The 4fφ level of ClH¹⁷⁺ at R = 0.4 bohr

An electron in ℝ³ has H = −½Δ − 17/r_A − 1/r_B in atomic units, with A and B fixed 0.4 apart. In ξ = (r_A+r_B)/0.4 and η = (r_B−r_A)/0.4, 4fφ has axial angular momentum m = 3, no node in ξ and no node in η. We enclose the 4fφ eigenvalue E.

Bounds are rounded outwards (lower ones down, upper ones up). Gaps and percentages come from the printed numbers, unless stated otherwise.

At R = 0 the level is the 4f state of charge 18, at −81/8. At large R, 4fφ becomes A's n = 4 parabolic state with n₁ = 0, n₂ = 0, at −289/32. The united-atom series −81/8 + (153/224)R² estimates −10.016, without proof.

With E = −(25/2)p², 2r_Ar_B(H−E) splits into
X = −∂(ξ²−1)∂ + 9/(ξ²−1) + p²(ξ²−1) − 7.2ξ on ξ > 1 and Y = −∂(1−η²)∂ + 9/(1−η²) + p²(1−η²) − 6.4η on |η| < 1.
Let α be X's lowest eigenvalue, and β Y's lowest. Both grow with p, and they cancel at the p of 4fφ. So any p and λ with α ≥ λ ≥ −β prove E ≥ −(25/2)p², and the reverse inequalities prove the reverse.

For a lower bound take p = 0.9 and λ = −12.1, and put ν = 7.2/2p = 4 and x = 1.8(ξ−1). Expand in Laguerre functions, f = x^(3/2) e^(−x/2) Σ cₖLₖ⁽³⁾(x), whose squared norms go as the binomials C(k+3,3). X is the diagonal 3.6(k+2) − ν(ν−1) − 7.2, plus D†D with D = x d/dx + x/2 − 3, minus 8.1/(x+3.6). D†D is a sum of squares that link neighbouring k. The last term is −9/4 plus more squares, since f²x/(x+3.6) is the minimum of (f−d)² + xd²/3.6 over a second series d with coefficients dₖ. Dropping the squares that reach k ≥ 2 can only lower X + 12.1. It leaves a diagonal tail ≥ 5.05 and this form, exact in the proof and rounded here:
−2.15c₀² + 5.8c₁² + (1.5c₀ + 4c₁)² + 2.25(c₀ − d₀)² + 9(c₁ − d₁)² + 2.5(d₀ − d₁)².
Gaussian elimination, here and below on the exact form, gives the pivots 4.75 (d₀), 1.28 (c₀), 9.09 (d₁), 1.45 (c₁). Each negative one counts an eigenvalue under λ, and with no negative pivot, α ≥ −12.1.

On series Σ (2l+1)uₗPₗ⁽³⁾(η) of associated Legendre functions, Y − 12.1 has the form Σ C(l+3,6)[(2l+1)(l²+l−18.5)uₗ² + 6.4(l+4)(uₗ−uₗ₊₁)² + 0.81(l+4)(l+5)(uₗ−uₗ₊₂)²/(2l+3)]. Dropping the squares that reach l ≥ 7 leaves a tail ≥ 37.5 and this symmetric 4×4 band matrix:
l | diagonal | to l+1 | to l+2 | pivot
3 | 4.34 | −44.8 | −5.04 | 4.34
4 | 534.8 | −358.4 | −37.11 | 72.4
5 | 5518 | −1613 | – | 3184
6 | 27312 | – | – | 26249
With no negative pivot, β ≥ 12.1 and E ≥ −(25/2)(0.9)² ≥ −10.13.

For an upper bound keep every square, but set the coefficients with k ≥ 2 or l ≥ 7 to zero, which can only raise α and β. At p = 0.893, λ = −12.2 and ν = 3600/893, X + 12.2 gives
−2.326c₀² + 4.982c₁² + (1.531c₀ + 4c₁)² + 4(0.5314c₁)² + 2.25(c₀ − d₀)² + 9(c₁ − d₁)² + 2.520(d₀ − d₁)² + 12.60d₁²,
which is about −1.0 at (d₀, c₀, d₁, c₁) = (9, 20, −1, −4), so α < −12.2. Y − 12.2 gives Σ C(l+3,6)[(2l+1)(l²+l−18.6)uₗ² + 6.4(l+4)(uₗ−uₗ₊₁)² + 0.797449(l+4)(l+5)(uₗ−uₗ₊₂)²/(2l+3)], which is about −12 at (u₃, u₄, u₅, u₆) = (10, 1, 0, 0). So β < 12.2 and E < −9.96.

Keeping N Laguerre and L Legendre terms, and tuning p, gives these bounds on E. The spreads are the distances between the two bounds on α, and on β, at the true p.
N | L | α spread | β spread | lower | upper | gap/(−E) | time
0 | 0 | – | – | −18.4 | none | – | 6 ms
2 | 2 | 0.07 | 1 | −11.1 | −9.9 | 12% | 7 ms
2 | 4 | 0.07 | 0.001 | −10.059 | −10.017 | 0.42% | 7 ms
3 | 4 | 0.0005 | 0.001 | −10.03235 | −10.03134 | 0.010% | 8 ms
4 | 6 | 2×10⁻⁵ | 1×10⁻⁷ | −10.031480 | −10.031467 | 0.00013% | 6 ms
5 | 6 | 2×10⁻⁶ | 1×10⁻⁷ | −10.0314731 | −10.0314719 | 1.2×10⁻⁵% | 9 ms
6 | 6 | 2×10⁻⁷ | 1×10⁻⁷ | −10.03147252 | −10.03147232 | 2.0×10⁻⁶% | 7 ms
The first row, with no squares, solves 8p + 3.6/p − 12.96/p² = 3.85. With long cuts but one whole group of squares omitted, the bound is −15.2 without 6.4(1−η) (52% too low), −10.90 without the differences of the dₖ (8.7% too low), −10.72 without D†D (6.9% too low) and −10.51 without p²(1−η²) (4.8% too low). The estimate −10.016 was 0.15% too high.

Uncertified, the eigenfunctions of X and Y for 4fφ have ⟨ξ⟩ = 4.233, ⟨ξ²⟩ = 19.98, ⟨η⟩ = 0.174 and ⟨η²⟩ = 0.134. So ⟨1/r_A⟩ = 5(4.233 + 0.174)/(19.98 − 0.134) = 1.11, ⟨1/r_B⟩ = 5(4.233 − 0.174)/(19.98 − 0.134) = 1.02. Their unrounded values give ⟨−½Δ⟩ = 9.87 and, by the virial theorem, dE/dR = 0.40.

Changing the number of ξ nodes from 0, cuts that reach a gap of 0.01% before rounding give:
level | ξ, η nodes | p | N | L | E
4fφ | 0, 0 | 0.90 | 3 | 4 | [−10.033, −10.031]
5fφ | 1, 0 | 0.72 | 5 | 4 | [−6.4329, −6.4326]
6fφ | 2, 0 | 0.60 | 10 | 4 | [−4.4729, −4.4727]
7fφ | 3, 0 | 0.51 | 18 | 4 | [−3.2891, −3.2890]
8fφ | 4, 0 | 0.45 | 29 | 4 | [−2.5199, −2.5198]
Written as −324/(2(n−δ)²), their midpoints have the quantum defects δ ≈ −0.018, −0.018, −0.018, −0.018 and −0.018.